A lower bound worked in full for singlet SeO, (4e, 4o)

The bond length is set to 1.64 Å. H is the Coulomb Hamiltonian of 4 electrons in the 4 natural orbitals of a ¹A₁ CASSCF/cc-pVDZ solution, with 19 inner orbitals (10 a₁, 1 a₂, 4 b₁, 4 b₂) kept full.

Orbitals (C2v labels; main atomic weights):
1 (a₁): σ; O 2p 63%, Se 4p 34%
2 (b₁), 3 (b₂): π*; Se 4p 65%, O 2p 34%
4 (a₁): σ*; Se 4p 49%, O 2p 26%, non-valence 10%

With E_pq = Σ_σ a†_pσ a_qσ, and leaving out the constant energy of the nuclei and inner orbitals, H = Σ h_pq E_pq + ½ Σ (pq|rs)(E_pq E_rs − δ_qr E_ps). The integrals below, rounded to whole millihartrees (mEh), define this finite model, whose lower bounds say nothing about the continuum. Those not related to them by permutation symmetry are zero.
h₁₁ = −2141, h₂₂ = −1568, h₃₃ = −1568, h₄₄ = −1403, h₁₄ = 218
(11|11) = 626, (22|22) = 403, (33|33) = 403, (44|44) = 633, (11|22) = 417, (11|33) = 417, (11|44) = 611, (22|33) = 368, (22|44) = 431, (33|44) = 431
(12|12) = 14, (13|13) = 14, (14|14) = 182, (23|23) = 18, (24|24) = 19, (34|34) = 19
(11|14) = −144, (12|24) = −3, (13|34) = −3, (14|22) = −38, (14|33) = −38, (14|44) = −138

Enclose its lowest singlet energy E by a trial state and a certificate short enough to check.

Energy bounds are rounded outwards (lower ones down, upper ones up), and floors on eigenvalues and the certificate's constant are rounded down. Gaps come from the printed energies.

The determinant Φ with occupations |2200⟩ has E₀ = 2h₁₁ + 2h₂₂ + (11|11) + (22|22) + 4(11|22) − 2(12|12) = −4749. These orthogonal functions have its spin:
E₄₁²Φ/2, with coupling to Φ (14|14) = 182, lies −2h₁₁ + 2h₄₄ − (11|11) + (44|44) − 4(11|22) + 4(22|44) + 2(12|12) − 2(24|24) = 1529 above it
E₃₂²Φ/2, with coupling to Φ (23|23) = 18, lies −2h₂₂ + 2h₃₃ − (22|22) + (33|33) − 4(11|22) + 4(11|33) + 2(12|12) − 2(13|13) = 0 above it
E₃₁²E₄₂²Φ/4, with coupling to Φ 0
On Φ and these, H − E₀ has the lower triangle [0; 182, 1529; 18, 0, 0; 0, 18, 182, 1529]. The coefficients 1, −0.12, −1, 0.12 give E ≤ −4749 − 79.8432/2.0288 ≤ −4788.35. Full CI, which is numerically exact, gives E ≤ −4788.365, so the correlation energy E₀ − E is 39.365 mEh.

On 4 electrons, H is a sum over pairs of K = (h + h′)/3 + v, where h and h′ act on the pair's two electrons and v is their repulsion. A singlet has on average 3 singlet and 3 triplet pairs. Each costs at least K's lowest eigenvalue for its spin (the D condition). The normalized pair 11 has 2×(−2141)/3 + 626 = −801.3, and 12 has (−2141 − 1568)/3 + 417 ± 14. Here are K's blocks, as rounded lower triangles, each with a floor on its eigenvalues that was proved by exact elimination.
Singlet 11, 14, 22, 33, 44: [−801.3; −100.9, −388.3; 14.0, −4.2, −642.3; 14.0, −4.2, 18.0, −642.3; 182.0, −92.4, 19.0, 19.0, −302.3] ≥ −871.0
Singlet 12, 24: [−805.3; 31.7, −540.3] ≥ −809.1
Singlet 13, 34: [−805.3; 31.7, −540.3] ≥ −809.1
Singlet 23: at least −659.4
Triplet 12, 24: [−833.3; −37.7, −578.3] ≥ −838.8
Triplet 13, 34: [−833.3; −37.7, −578.3] ≥ −838.8
Triplet 14: at least −752.4
Triplet 23: at least −695.4
So E ≥ −3×871.0 − 3×838.8 = −5129.4, a gap of 866% of the correlation energy.

Holes give the Q condition. The full shell has the Fock elements F₁₁ = −2141 + 626 + 2×417 − 14 + 2×417 − 14 + 2×611 − 182 = 1165, F₂₂ = −1568 + 403 + 2×417 − 14 + 2×368 − 18 + 2×431 − 19 = 1216, F₃₃ = −1568 + 403 + 2×417 − 14 + 2×368 − 18 + 2×431 − 19 = 1216, F₄₄ = −1403 + 633 + 2×611 − 182 + 2×431 − 19 + 2×431 − 19 = 1956 and F₁₄ = −210, and the energy tr(h + F) = −1127. Its 4 holes have −F for h and the same repulsion, and form 3 singlet and 3 triplet pairs.
Singlet 11, 14, 22, 33, 44: [−150.7; −104.7, −247.3; 14.0, −4.2, −407.7; 14.0, −4.2, 18.0, −407.7; 182.0, −96.2, 19.0, 19.0, −671.0] ≥ −737.3
Singlet 12, 24: [−362.7; 29.0, −607.3] ≥ −610.8
Singlet 13, 34: [−362.7; 29.0, −607.3] ≥ −610.8
Singlet 23: at least −424.7
Triplet 12, 24: [−390.7; −35.0, −645.3] ≥ −650.1
Triplet 13, 34: [−390.7; −35.0, −645.3] ≥ −650.1
Triplet 14: at least −611.4
Triplet 23: at least −460.7
So E ≥ −1127 − 3×737.3 − 3×650.1 = −5289.2, a gap of 1272%.

Subtracting squares first does better. Let γ_pq = ⟨E_pq⟩ and Γ_pq,rs = Σ_στ ⟨a†_pσ a†_qτ a_sτ a_rσ⟩ = Γ_qp,sr = Γ_rs,pq in a real state, so that ⟨H⟩ = Σ h_pq γ_pq + ½ Σ (pr|qs) Γ_pq,rs. ‖B‖² is ⟨B†B⟩ summed over any spin components, P†_pq = a†_p↑a†_q↓ + a†_q↑a†_p↓ (one term if p = q), and σ_pq = a†_p σ a_q with Pauli's matrices.
s₁ = ‖σ₁₁ + 0.03σ₃₃‖² = 3γ₁₁ + 0.0027γ₃₃ − 3Γ₁₁,₁₁ − 0.06Γ₁₃,₁₃ − 0.12Γ₁₃,₃₁ − 0.0027Γ₃₃,₃₃
s₂ = ‖P†₁₁ − 0.16P†₁₄ + 0.12P†₄₄‖² = 1.0656 − 1.0256γ₁₁ − 0.04γ₄₄ + 0.3584γ₁₄ + 0.5Γ₁₁,₁₁ + 0.0256Γ₁₄,₁₄ + 0.0256Γ₁₄,₄₁ + 0.0072Γ₄₄,₄₄ − 0.32Γ₁₁,₁₄ + 0.12Γ₁₁,₄₄ − 0.0384Γ₁₄,₄₄
s₃ = ‖σ₁₁ + 0.03σ₂₂‖² = 3γ₁₁ + 0.0027γ₂₂ − 3Γ₁₁,₁₁ − 0.06Γ₁₂,₁₂ − 0.12Γ₁₂,₂₁ − 0.0027Γ₂₂,₂₂
s₄ = ‖σ₁₄ − 0.12σ₄₁ + 0.01σ₂₂ + 0.01σ₃₃‖² = 0.0432γ₁₁ + 0.0003γ₂₂ + 0.0003γ₃₃ + 3γ₄₄ − 2.0288Γ₁₄,₁₄ − 1.0144Γ₁₄,₄₁ − 0.0003Γ₂₂,₂₂ − 0.0002Γ₂₃,₂₃ − 0.0004Γ₂₃,₃₂ − 0.0003Γ₃₃,₃₃ + 0.72Γ₁₁,₄₄ − 0.0352Γ₁₂,₂₄ − 0.0176Γ₁₂,₄₂ − 0.0352Γ₁₃,₃₄ − 0.0176Γ₁₃,₄₃
s₅ = ‖P†₂₂ + P†₃₃ + 0.83P†₁₁‖² = 2.6889 − 0.6889γ₁₁ − γ₂₂ − γ₃₃ + 0.34445Γ₁₁,₁₁ + 0.5Γ₂₂,₂₂ + 0.5Γ₃₃,₃₃ + 0.83Γ₁₁,₂₂ + 0.83Γ₁₁,₃₃ + Γ₂₂,₃₃
s₆ = ‖P†₁₄ + 0.16P†₁₁ + 0.02P†₄₄‖² = 2.026 − 1.0256γ₁₁ − 1.0004γ₄₄ − 0.36γ₁₄ + 0.0128Γ₁₁,₁₁ + Γ₁₄,₁₄ + Γ₁₄,₄₁ + 0.0002Γ₄₄,₄₄ + 0.32Γ₁₁,₁₄ + 0.0032Γ₁₁,₄₄ + 0.04Γ₁₄,₄₄

In ⟨H⟩ − 42.5s₁ − 632.4s₂ − 42.5s₃ − 128s₄ − 14s₅ − 29s₆, these coefficients change:
constant: −1.0656×632.4 − 2.6889×14 − 2.026×29 ≥ −770.29
γ₁₁: −2141 − 3×42.5 + 1.0256×632.4 − 3×42.5 − 0.0432×128 + 0.6889×14 + 1.0256×29 ≈ −1713.55
γ₂₂: −1568 − 0.0027×42.5 − 0.0003×128 + 14 ≈ −1554.15
γ₃₃: −1568 − 0.0027×42.5 − 0.0003×128 + 14 ≈ −1554.15
γ₄₄: −1403 + 0.04×632.4 − 3×128 + 1.0004×29 ≈ −1732.69
γ₁₄: 436 − 0.3584×632.4 + 0.36×29 ≈ 219.79
Γ₁₁,₁₁: 313 + 3×42.5 − 0.5×632.4 + 3×42.5 − 0.34445×14 − 0.0128×29 ≈ 246.61
Γ₁₂,₁₂: 417 + 0.06×42.5 = 419.55
Γ₁₂,₂₁: 14 + 0.12×42.5 = 19.1
Γ₁₃,₁₃: 417 + 0.06×42.5 = 419.55
Γ₁₃,₃₁: 14 + 0.12×42.5 = 19.1
Γ₁₄,₁₄: 611 − 0.0256×632.4 + 2.0288×128 − 29 ≈ 825.5
Γ₁₄,₄₁: 182 − 0.0256×632.4 + 1.0144×128 − 29 ≈ 266.65
Γ₂₂,₂₂: 201.5 + 0.0027×42.5 + 0.0003×128 − 0.5×14 ≈ 194.65
Γ₂₃,₂₃: 368 + 0.0002×128 ≈ 368.03
Γ₂₃,₃₂: 18 + 0.0004×128 ≈ 18.05
Γ₃₃,₃₃: 201.5 + 0.0027×42.5 + 0.0003×128 − 0.5×14 ≈ 194.65
Γ₄₄,₄₄: 316.5 − 0.0072×632.4 − 0.0002×29 ≈ 311.94
Γ₁₁,₁₄: −288 + 0.32×632.4 − 0.32×29 ≈ −94.91
Γ₁₁,₂₂: 14 − 0.83×14 = 2.38
Γ₁₁,₃₃: 14 − 0.83×14 = 2.38
Γ₁₁,₄₄: 182 − 0.12×632.4 − 0.72×128 − 0.0032×29 ≈ 13.86
Γ₁₂,₂₄: −6 + 0.0352×128 ≈ −1.49
Γ₁₂,₄₂: −76 + 0.0176×128 ≈ −73.75
Γ₁₃,₃₄: −6 + 0.0352×128 ≈ −1.49
Γ₁₃,₄₃: −76 + 0.0176×128 ≈ −73.75
Γ₁₄,₄₄: −276 + 0.0384×632.4 − 0.04×29 ≈ −252.88
Γ₂₂,₃₃: 18 − 14 = 4
Sharing each, unrounded, among its equal moments gives new integrals, and a new K.
Singlet 11, 14, 22, 33, 44: [−649.16; −15.31, −56.60; 2.38, −4.24, −646.80; 2.38, −4.24, 4.00, −646.80; 13.86, −127.01, 19.00, 19.00, −531.25] ≥ −650.86
Singlet 12, 24: [−650.59; −0.99, −645.62] ≥ −650.78
Singlet 13, 34: [−650.59; −0.99, −645.62] ≥ −650.78
Singlet 23: at least −650.03
Triplet 12, 24: [−688.79; −0.50, −683.62] ≥ −688.84
Triplet 13, 34: [−688.79; −0.50, −683.62] ≥ −688.84
Triplet 14: at least −589.91
Triplet 23: at least −686.13
So E ≥ −770.29 − 3×650.86 − 3×688.84 = −4789.39, a gap of 2.6%, and with the short trial state −4789.39 ≤ E ≤ −4788.35.

What each square buys, with the weights optimized afresh each time:
square | E ≥ with those up to it | E ≥ with all but it
s₁ | −5027 | −4806.4
s₂ | −4831.8 | −4990
s₃ | −4812.4 | −4806.4
s₄ | −4800.7 | −4807.1
s₅ | −4795.3 | −4797.7
s₆ | −4789.2 | −4795.3

A semidefinite program over all squares of aa, a†a† and a†a (DQG) certifies −4788.366 (exact but for rounding).